Cutting an 11-site piece of the triangular lattice into fragments: lower bounds in the Hubbard model

The sites, with one orbital each, lie on a triangular grid:

   1
 2   3   4   5   6
       7   8   9
        10  11

The 19 nearest-neighbour bonds are 1–2–3–4–5–6, 7–8–9, 10–11, 1–3, 3–7, 4–7, 4–8, 5–8, 5–9, 6–9, 7–10, 8–10, 8–11 and 9–11. The Hamiltonian is H = −t Σ hᵢⱼ + U Σ nᵢ↑nᵢ↓, where hᵢⱼ = Σσ (c†ᵢσ cⱼσ + h.c.) hops along a bond. Here t = 1 and U = 12, so energies are in units of t.

We bound E₀, the lowest energy of this finite lattice model with 11 electrons, using interacting pieces of at most four sites.

Bounds are rounded outwards (lower ones down, upper ones up, after a tiny safety margin that can shift even round values), unless marked “about”. Gaps and percentages come from the printed numbers.

From above, the best determinant found gives −2.166 and a Lanczos vector of spin 1/2 over 213,444 determinants gives E₀ ≤ −2.982, with a hopping energy of −5.78. For a lower bound, put xᵢ = nᵢ − 1 and qᵢ = xᵢ²/2. Since Σxᵢ = 0, the on-site terms equal 12Σqᵢ, and any multiple μΣxᵢ can be subtracted. If H is cut into pieces, E₀ is at least the sum of their lowest eigenvalues, each taken over all electron numbers N and spins S (Anderson's bound).

Start with the bonds. Each term is shared equally among those of the 19 pieces that contain it. Here μ = 0. Like pieces share a row.

piece | how many | N, S | energy ≥
−h₁₂ + 6(q₁ + q₂) | 1 | 2, 0 | −0.6056
−h₁₃ + 6q₁ + 3q₃ | 4 | 2, 0 | −0.7604
−h₃₄ + 3(q₃ + q₄) | 5 | 2, 0 | −1.0001
−h₄₈ + 3q₄ + 2q₈ | 4 | 2, 0 | −1.1085
−h₇,₁₀ + 3q₇ + 4q₁₀ | 2 | 2, 0 | −0.9076
−h₈,₁₀ + 2q₈ + 4q₁₀ | 2 | 2, 0 | −1.0001
−h₁₀,₁₁ + 4(q₁₀ + q₁₁) | 1 | 2, 0 | −0.8285

So E₀ ≥ −0.6056 − 4×0.7604 − 5×1.0001 − 4×1.1085 − 2×0.9076 − 2×1.0001 − 0.8285 = −17.7256. The pieces' ground states disagree: ⟨q₅⟩ is 0.063 in {5, 6} but 0.117 in {5, 8} (the symmetry-averaged trial state has 0.023). Moving a little of a term to the piece where it contributes the higher energy raises the sum.

The next table tunes the shares, then adds a free-electron piece that spans the whole graph (its minimum is −Σ|one-electron levels|), and then lets overlapping pieces trade terms Sᵢ·Sⱼ, xᵢxⱼ and longer hops that cancel in the sum. Each entry has its own tuned μ.

pieces | how many | sites in each | equal | tuned | free piece | trades | gap/hopping energy | seconds
bonds | 19 | 2 | −17.73 | −17.33 | −12.29 | −12.29 | 161% | 2.8
connected triples | 36 | 3 | −9.60 | −5.56 | −5.56 | −5.50 | 44% | 13
triangles | 9 | 3 | −6.75 | −5.76 | −5.76 | −5.69 | 47% | 1.5
connected sets of four | 65 | 4 | −8.74 | −4.32 | −4.32 | −4.13 | 20% | 320
fused triangles (joined in pairs where they share a bond) | 9 | 3–4 | −5.81 | −4.58 | −4.58 | −4.42 | 25% | 3.7

For the connected sets of four, the three steps remove 77%, 0% and 3% of the equal shares' gap. Without the free piece, the tuned bonds do worse than simply dropping U, which gives about −16.38.

Here is a whole certificate on the fused triangles, with the shares from the column “tuned” rounded. Here μ = −0.1. One piece is left with no terms. A piece's slack is its mean in the trial state less its bound.

piece | copies | N, S | energy ≥ | slack
−(h₁₂ + h₁₃ + h₂₃) + 12(q₁ + q₂) + 3.25q₃ + 0.1(x₁ + x₂) − 0.35x₃ | 1 | 3, 1/2 | −0.735 | 0.239
−(h₃₄ + h₃₇) − 0.9h₄₇ − 0.3(h₄₈ + h₇₈) + 8.75q₃ + 5.65q₄ + 6.35q₇ − 0.05q₈ + 0.45x₃ + 0.7(x₄ + x₇) − 0.05x₈ | 1 | 4, 0 | −0.917 | 0.302
−0.3(h₄₅ + h₄₈) − 0.1h₄₇ − 0.2h₅₈ − 0.05h₇₈ + 3.25q₄ + 1.25q₅ + 1.65q₈ − 0.1x₄ − 0.15x₅ + 0.05x₈ | 1 | 3, 1/2 | −0.235 | 0.137
−0.7h₄₅ − 0.4h₄₈ − 0.55h₅₈ − 0.25h₅₉ − 0.15h₈₉ + 3.1q₄ + 7.15q₅ + 2.75q₈ − 0.05q₉ − 0.5x₄ − 0.15x₅ + 0.2x₈ | 1 | 4, 0 | −0.538 | 0.317
−(h₅₆ + h₆₉) − 0.25(h₅₈ + h₈₉) − 0.75h₅₉ + 3.6q₅ + 12q₆ − 0.05q₈ + 5.4q₉ + 0.4x₅ + 0.1x₆ − 0.05x₈ + 0.65x₉ | 1 | 4, 0 | −0.850 | 0.207
0.1(q₈ + q₉) | 1 | 2, 0 or 2, 1 | −0.001 | 0.006
−0.65h₇₈ − h₇,₁₀ − 0.85h₈,₁₀ − 0.15h₈,₁₁ − 0.5h₁₀,₁₁ + 5.65q₇ + 3.95q₈ + 12.05q₁₀ − 0.05q₁₁ − 0.6x₇ + 0.1x₁₀ | 1 | 4, 0 | −0.717 | 0.249
−0.6h₈₉ − 0.15h₈,₁₀ − 0.85h₈,₁₁ − h₉,₁₁ − 0.5h₁₀,₁₁ + 3.65q₈ + 6.55q₉ − 0.05q₁₀ + 12.05q₁₁ − 0.05x₈ − 0.55x₉ + 0.1x₁₁ | 1 | 3, 1/2 | −0.690 | 0.243

So E₀ ≥ −0.735 − 0.917 − 0.235 − 0.538 − 0.850 − 0.001 − 0.717 − 0.690 = −4.683. The slacks add up to 1.700, which is this certificate's gap up to rounding, and 19% of that lies in the piece on {4, 5, 8, 9}. The best entry in the table of all the cuts gives −4.13 ≤ E₀ ≤ −2.982.